He₂³⁺ at a bond length of 0.5 in a magnetic field of 6: a two-sided bound from Temple's inequality, and the terms that raise the lower bound

An electron moves around two fixed nuclei on the z axis: A, of charge 2, at z = −0.25, and B, of charge 2, at z = 0.25. Its distances are a from A, b from B and ρ from the axis. A magnetic field of strength 6 is parallel to z. In the symmetric gauge, and with spin left out, it adds 6²/8 times the squared distance from the axis. E is the lowest level with angular momentum 0 about the z axis. In atomic units, without the constant Coulomb energy between A and B,
  H = −∇²/2 + V, with V = −2/a − 2/b + 9ρ²/2.
The task is to bound E from both sides, without a basis set. Proved bounds are rounded outwards at each step, starting from unrounded values. The window and the final percentages come from the printed energies, and a number after “at most” is rounded up.

Use the prolate spheroidal coordinates λ = 2(a + b) and μ = 2(a − b), and let p = λ² − μ², so that λ ≥ 1, −1 ≤ μ ≤ 1 and V = 9(1 − μ²)(λ² − 1)/32 − 16λ/p. The lowest state is unique and has no nodes, so it is a function of λ and μ that is even in μ. With Δ = ∇²,
  |∇λ|² = 16(λ² − 1)/p, |∇μ|² = 16(1 − μ²)/p, ∇λ·∇μ = 0, Δλ = 32λ/p, Δμ = −32μ/p.

Let E₁ be the next level among states of this form, or the start of their continuum if there is none. On these states (H − E)(H − E₁) ≥ 0, as no level lies between. For a trial state with mean ⟨H⟩ < E₁ and variance σ² = ⟨H²⟩ − ⟨H⟩², that gives
  ⟨H⟩ − σ²/(E₁ − ⟨H⟩) ≤ E ≤ ⟨H⟩ (Temple's inequality).
E₁ may be replaced by a proved lower bound that is still above ⟨H⟩, but not by a variational estimate, which is too high. So first bound E₁ from below.

Share the kinetic energy between K = −κ∇²/2 − 2/a − 2/b and L = −η²∇²/2 + 9ρ²/2, with κ + η² = 1.
Take K first. In every state of this symmetry ⟨1/a⟩ = ⟨1/b⟩, so both nuclei may be put at A. Dropping the condition on parity can then only lower each level. The result is hydrogen-like, with levels −8/(κn²), and among all states with this angular momentum about the axis there is one with n = 1 below those with n = 2. So its two lowest levels are at least K₀ = −8/κ and K₁ = −2/κ.
Now take L. This is an oscillator with frequencies 3η across the axis and 0 along it. Motion along the axis is free, so the spectrum is continuous from its lowest point. So its two lowest levels are at least L₀ = 3η and L₁ = 3η.
By Weyl's inequality, E₁ is at least K₁ + L₀ and at least K₀ + L₁. Scan η from 0 to 0.95 in steps of 0.05. Some of the results, including the best, are:
  η | K₁ + L₀ | K₀ + L₁
  0 | −2.00 | −8.00
  0.3 | −1.30 | −7.90
  0.6 | −1.33 | −10.70
  0.9 | −7.83 | −39.41
  0.45 | −1.16 | −8.69
The best is η = 0.45, which proves E₁ ≥ −1.16.

So use E₁ ≥ −1.16. Now take ψ = P exp(−S). For any function g,
  H(g exp(−S)) = (Wg + ∇S·∇g − Δg/2) exp(−S), with W = V + ΔS/2 − |∇S|²/2.
The variance is the mean square of Hψ/ψ − ⟨H⟩, the deviation of the local energy. Each round shows how much of it lies in a few regions, but chooses its term by scanning a fixed list of 16 terms for P and 4 for S. A constant in a denominator is tried at two values, and the better is used. Terms are ranked by the lower bound that they give. The best term, one of the next four, the one with the lowest ⟨H⟩ and a few drawn at random are shortlisted and optimized more thoroughly, and the best of them is kept. A large variational calculation, which is no part of the proof, is done first to set the regions and the constants, to measure gains and to judge when to stop.
The tables below are only computed. Those of the shortlists use unrounded values, and leave out near-ties with the best. For each state that is kept, P is optimized again after S is rounded, and ⟨H⟩ and σ² are enclosed by quadrature with rigorous error bounds.

Start with S = 0.9λ and P = 1. The local energy is
  W = −6.48(λ² − 1)/p + 0.28125(1 − μ²)(λ² − 1) − 1.6λ/p,
so its mean and variance follow from those of its terms, which are shown rounded:
  term | mean | covariances with the terms so far
  (λ² − 1)/p | 0.72165 | 0.05660
  (1 − μ²)(λ² − 1) | 2.8540 | 0.4095, 14.69
  λ/p | 0.64948 | −0.05344, −0.743, 0.1607
Then ⟨H⟩ ≈ −4.9128 and σ² ≤ 2.02. Temple's correction is at most 2.02/3.75 ≤ 0.539, which proves −5.452 ≤ E ≤ −4.912.

Round 1. Of four regions, which may overlap, those with the most variance are:
  region | probability | share of σ² | mean deviation there
  min(a, b) < 0.15 | 7% | 20% | −0.9
  λ < 1.17 | 9% | 27% | 1.6
  λ > 3.35 | 9% | 27% | 1.4
With S = αλ, some shortlisted terms for P have these values of ∇S·∇g − Δg/2:
  g = λμ⁴: (48λ(3μ⁴ − 2μ²) + 16αμ⁴(λ² − 1))/p
  g = (1 − μ²)(λ² − 1)/λ: (−16/λ³ − 16α/λ² − 16/λ + 16μ²/λ³ + 16αμ²/λ² + 48μ²/λ + 16αλ² − 32λμ² − 16αλ²μ²)/p
  g = λ²μ²: (16(μ² − λ²) + 32α(λ³μ² − λμ²))/p
With all the parameters optimized again for each shortlisted term:
  term | its coefficient | ⟨H⟩ | σ² | lower bound
  λμ⁴ in P | 0.055 | −4.9450 | 1.32 | −5.294
  (1 − μ²)(λ² − 1)/λ in P | −0.051 | −4.9487 | 1.83 | −5.433
  λ²μ² in P | 0.066 | −4.9341 | 1.34 | −5.289
  λμ² in S | −0.11 | −4.9675 | 0.764 | −5.168
  (1 − μ²)(λ² − 1) in S | 0.029 | −4.9922 | 1.37 | −5.350
Keep λμ² in S, although (1 − μ²)(λ² − 1) in S gives a lower ⟨H⟩. Rounded, S = 0.9λ − 0.11λμ² and P = 1.
Then ⟨H⟩ ≈ −4.9676 and σ² ≤ 0.763. Temple's correction is at most 0.763/3.80 ≤ 0.201, which proves −5.169 ≤ E ≤ −4.967.

Round 2. Of four regions, which may overlap, those with the most variance are:
  region | probability | share of σ² | mean deviation there
  λ < 1.17 | 8% | 10% | 0.89
  λ > 3.35 | 11% | 69% | 1.5
  μ² < 0.006 | 8% | 12% | within ±0.05
With S = αλ + βλμ², some shortlisted terms for P have these values of ∇S·∇g − Δg/2:
  g = λ: (16α(λ² − 1) − 16λ + 16βμ²(λ² − 1))/p
  g = 1/(5 + λ): (−16α(λ² − 1)/(5 + λ)² + 16λ/(5 + λ)² − 16βμ²(λ² − 1)/(5 + λ)² − 16(λ² − 1)/(5 + λ)³)/p
  g = μ⁶: (48(7μ⁶ − 5μ⁴) + 192βλ(μ⁶ − μ⁸))/p
With all the parameters optimized again for each shortlisted term:
  term | its coefficient | ⟨H⟩ | σ² | lower bound
  λ in P | 0.58 | −5.0191 | 0.190 | −5.068
  1/(5 + λ) in P | −3.6 | −5.0172 | 0.220 | −5.074
  μ⁶ in P | no gain (meaning under about 1% of what is left to gain)
Keep λ in P. Rounded, S = 1.2λ − 0.11λμ² and P = 1 + 0.56λ.
Then ⟨H⟩ ≈ −5.01873 and σ² ≤ 0.192. Temple's correction is at most 0.192/3.85 ≤ 0.0499, which proves −5.0687 ≤ E ≤ −5.0187.

Round 3. Of four regions, which may overlap, those with the most variance are:
  region | probability | share of σ² | mean deviation there
  min(a, b) < 0.15 | 8% | 16% | 0.15
  λ < 1.17 | 9% | 18% | 0.24
  λ > 3.35 | 8% | 51% | 0.4
With S = αλ + βλμ², some shortlisted terms for P have these values of ∇S·∇g − Δg/2:
  g = λ³: (48(λ − 2λ³) + 48α(λ⁴ − λ²) + 48β(λ⁴μ² − λ²μ²))/p
  g = λ²: (16 − 32αλ − 48λ² + 32αλ³ − 32βλμ² + 32βλ³μ²)/p
  g = (1 − μ²)(λ² − 1): (32(μ² − λ²) − 32α(λ − λ³ − λμ² + λ³μ²) + 32β(λμ² − λ³μ² − λμ⁴ + λ³μ⁴))/p
  g = μ⁴: (32(5μ⁴ − 3μ²) + 128βλ(μ⁴ − μ⁶))/p
  g = (1 − μ²)²(λ² − 1)²: (64αλ(1 − μ²)²(λ² − 1)² − 128λ²(1 − μ²)²(λ² − 1) − 128μ²(1 − μ²)(λ² − 1)² − 64βλμ²(1 − μ²)²(λ² − 1)²)/p
With all the parameters optimized again for each shortlisted term:
  term | its coefficient | ⟨H⟩ | σ² | lower bound
  λ³ in P | 0.33 | −5.02243 | 0.113 | −5.0517
  λ² in P | 0.33 | −5.02267 | 0.115 | −5.0525
  (1 − μ²)(λ² − 1) in P | 0.042 | −5.01541 | 0.174 | −5.0605
  μ⁴ in P | 0.021 | −5.01855 | 0.176 | −5.0641
  (1 − μ²)²(λ² − 1)² in P | −0.0017 | −5.02580 | 0.0933 | −5.0499
  1/(5 + λ) in P | −5.6 | −5.02256 | 0.119 | −5.0534
Keep (1 − μ²)²(λ² − 1)² in P. Rounded, S = 1.16λ − 0.11λμ² and P = 1 + 0.46λ − 0.0017(1 − μ²)²(λ² − 1)².
Then ⟨H⟩ ≈ −5.02590 and σ² ≤ 0.0930. Temple's correction is at most 0.0930/3.86 ≤ 0.0241, which proves −5.0501 ≤ E ≤ −5.0259.

Round 4. Of four regions, which may overlap, those with the most variance are:
  region | probability | share of σ² | mean deviation there
  min(a, b) < 0.15 | 8% | 26% | 0.08
  λ < 1.17 | 9% | 35% | 0.25
  λ > 3.35 | 8% | 23% | 0.17
With S = αλ + βλμ², some shortlisted terms for P have these values of ∇S·∇g − Δg/2:
  g = λμ⁴: (48(3λμ⁴ − 2λμ²) + 16α(λ²μ⁴ − μ⁴) + 16β(8λ²μ⁴ − μ⁶ − 7λ²μ⁶))/p
With all the parameters optimized again for each shortlisted term:
  term | its coefficient | ⟨H⟩ | σ² | lower bound
  (1 − μ²)(λ² − 1)/λ in P | 0.062 | −5.02699 | 0.0366 | −5.0365
  (1 − μ²)(λ² − 1) in P | 0.044 | −5.02591 | 0.0448 | −5.0375
  λμ⁴ in P | 0.0094 | −5.02616 | 0.0884 | −5.0490
Keep (1 − μ²)(λ² − 1)/λ in P. Rounded, S = 1.16λ − 0.12λμ² and P = 1 + 0.39λ − 0.0016(1 − μ²)²(λ² − 1)² + 0.06(1 − μ²)(λ² − 1)/λ.
Then ⟨H⟩ ≈ −5.026907 and σ² ≤ 0.0372. Temple's correction is at most 0.0372/3.86 ≤ 0.00964, which proves −5.03655 ≤ E ≤ −5.02690.

Round 5. Of four regions, which may overlap, those with the most variance are:
  region | probability | share of σ² | mean deviation there
  min(a, b) < 0.15 | 8% | 6% | 0.02
  λ > 3.35 | 8% | 66% | 0.19
  μ² < 0.006 | 8% | 9% | 0.02
With S = αλ + βλμ², some shortlisted terms for P have these values of ∇S·∇g − Δg/2:
  g = λ(1 − μ²)(λ² − 1): (16(3λ − 5λ³ − λμ² + 3λ³μ²) + 16α(1 − 4λ² − μ² + 3λ⁴ + 4λ²μ² − 3λ⁴μ²) + 16β(μ² − μ⁴ − λ⁴μ² + λ⁴μ⁴))/p
With all the parameters optimized again for each shortlisted term:
  term | its coefficient | ⟨H⟩ | σ² | lower bound
  λ(1 − μ²)(λ² − 1) in P | −0.011 | −5.02772 | 0.0235 | −5.0338
  λ³ in P | −0.0019 | −5.02685 | 0.0365 | −5.0363
  (1 − μ²)(λ² − 1) in P | 0.013 | −5.02680 | 0.0365 | −5.0362
  λ² in P | 0.15 | −5.02788 | 0.0192 | −5.0328
  1/(5 + λ) in P | −6.4 | −5.02798 | 0.0162 | −5.0322
Keep 1/(5 + λ) in P. Rounded, S = 1.27λ − 0.12λμ² and P = 1 − 0.34λ + 0.0007(1 − μ²)²(λ² − 1)² − 0.02(1 − μ²)(λ² − 1)/λ − 6.5/(5 + λ).
Then ⟨H⟩ ≈ −5.027999 and σ² ≤ 0.0163. Temple's correction is at most 0.0163/3.86 ≤ 0.00423, which proves −5.03223 ≤ E ≤ −5.02799.
In one more round, the best term closes less than a fifth of the gap from the last table's best bound to the large calculation's E, so stop here.

The window is 0.0042 wide, at most 5.3×10⁻⁴ of the binding energy below the continuum at 3. The large variational calculation gives E ≈ −5.02886 and E₁ ≤ 0.96 (computed). So 79% of the window lies below E, and a better bound on E₁ could cut Temple's correction by at most 36%.